Electron capture from Li²⁺ (n = 2) into N⁶⁺ (n = 4)

An electron in ℝ³ has H = −½Δ − 7/r_A − 3/r_B in atomic units, with A and B fixed R apart. In ξ = (r_A+r_B)/R and η = (r_B−r_A)/R, the level 5gσ of NLi⁹⁺ has axial angular momentum m = 0, no node in ξ and 4 nodes in η, and 6hσ has one more in η (the names are those of the united atom). How close do their energies E come for 8 ≤ R ≤ 12?

Bounds are rounded outwards (lower ones down, upper ones up). Percentages and the tables' bounds on the gap come from the printed numbers.

A's n = 4 parabolic state with n₁ = 0, n₂ = 3 has E ≈ −49/32 − 3/R − 54/(7R²) − 936/(49R³), and B's n = 2 state with n₂ = 1 has E ≈ −9/8 − 7/R − 7/R² − 14/(3R³). To order 1/R these uncertified curves meet at 4/(13/32) = 9.85, and with all their terms at 9.24. Their combinations have 3 + 1 = 4 or 5 nodes in η.

With E = −2p²/R², 2r_Ar_B(H−E) is the sum of X = −∂(ξ²−1)∂ + p²(ξ²−1) − 10Rξ on ξ > 1 and Y = −∂(1−η²)∂ + p²(1−η²) − 4Rη on |η| < 1. Both levels use X's lowest eigenvalue α, with Y's fifth or sixth β. Those never coincide, so 5gσ and 6hσ can't cross. As α + β grows with p and vanishes at a level, the level is above a trial energy exactly when α + β > 0 there. On Laguerre and Legendre series, X and Y are diagonal plus a sum of squares. Dropping the squares beyond a cut gives exact floors under α and β, and zeroing the coefficients beyond it gives ceilings.
At R = 9.7 and p = 9.55, 5gσ has α ≤ −82.4 and β ≤ 81.6, so α + β ≤ −0.8, and 6hσ has α ≥ −82.5 and β ≥ 82.7, so α + β ≥ 0.2. In Y, 91.20(1−η²) − 38.80η crests at η = −0.21 with the value 95.3, 13.7 above 5gσ's β ≈ 81.6, so the electron has to tunnel from B to A.

At 9.7, cuts at N Laguerre and L Legendre terms give:
N | L | 5gσ | 6hσ | apart by at least | time
2 | 7 | [−11.6, −1.8] | [−6.2, −1.5] | overlap | 6 ms
2 | 9 | [−4.27, −1.93] | [−3.32, −1.74] | overlap | 7 ms
2 | 11 | [−2.12, −1.94] | [−1.95, −1.89] | overlap | 7 ms
2 | 13 | [−2.001, −1.960] | [−1.943, −1.927] | 0.017 | 7 ms
2 | 15 | [−1.9715, −1.9645] | [−1.9378, −1.9295] | 0.0267 | 8 ms
3 | 17 | [−1.9651, −1.9649] | [−1.9300, −1.9299] | 0.0349 | 8 ms

From 8 to 12 the two trade places. The last column has each one's probability (uncertified) of being on B's side of the crest in Y's potential.
R | 5gσ | 6hσ | gap ≤ | on B
8 | [−2.18, −2.17] | [−2.05, −2.04] | 0.14 | 0.65, 0.34
9 | [−2.035, −2.034] | [−1.981, −1.980] | 0.055 | 0.53, 0.46
9.7 | [−1.96500, −1.96499] | [−1.92995, −1.92994] | 0.0351 | 0.21, 0.78
10.5 | [−1.915, −1.914] | [−1.867, −1.866] | 0.049 | 0.02, 0.97
12 | [−1.851, −1.850] | [−1.764, −1.763] | 0.088 | <0.01, >0.99

A table says nothing between its rows, but the product RE falls as R grows, by the virial theorem. So on a stretch [x, y] the gap is at least (y × 6hσ's floor at y − x × 5gσ's ceiling at x)/y. For instance,
on [11.56, 12], (11.56×1.866 − 12×1.764)/12 ≥ 0.0335;
on [11.2, 11.56], (11.2×1.881 − 11.56×1.791)/11.56 ≥ 0.0314;
on [10.91, 11.2], (10.91×1.894 − 11.2×1.815)/11.2 ≥ 0.0299;
on [9.753, 9.85], (9.753×1.96 − 9.85×1.919)/9.85 ≥ 0.0216;
on [9.657, 9.753], (9.657×1.968 − 9.753×1.926)/9.753 ≥ 0.0226;
on [9.56, 9.657], (9.56×1.976 − 9.657×1.934)/9.657 ≥ 0.0221;
on [8.44, 8.78], (8.44×2.107 − 8.78×1.996)/8.78 ≥ 0.0294;
on [8, 8.44], (8×2.174 − 8.44×2.019)/8.44 ≥ 0.0416.
20 stretches prove a gap of at least 0.0200, 50 stretches (0.5 s) prove 0.0320, and 122 stretches (1.3 s) prove 0.0345. So the least gap is in [0.0345, 0.0351], which fixes it to 1.7%; its top end is 3.1% of Li²⁺'s n = 2 binding energy.

The slopes of the two series differ by 4/R² − 1.43/R³ − 43.3/R⁴ = 0.0361 at R = 9.70. With that, Landau–Zener theory (no bound) gives even odds of capture in one passage at the radial speed π(0.0351)²/(2 ln 2 × 0.0361) = 0.077.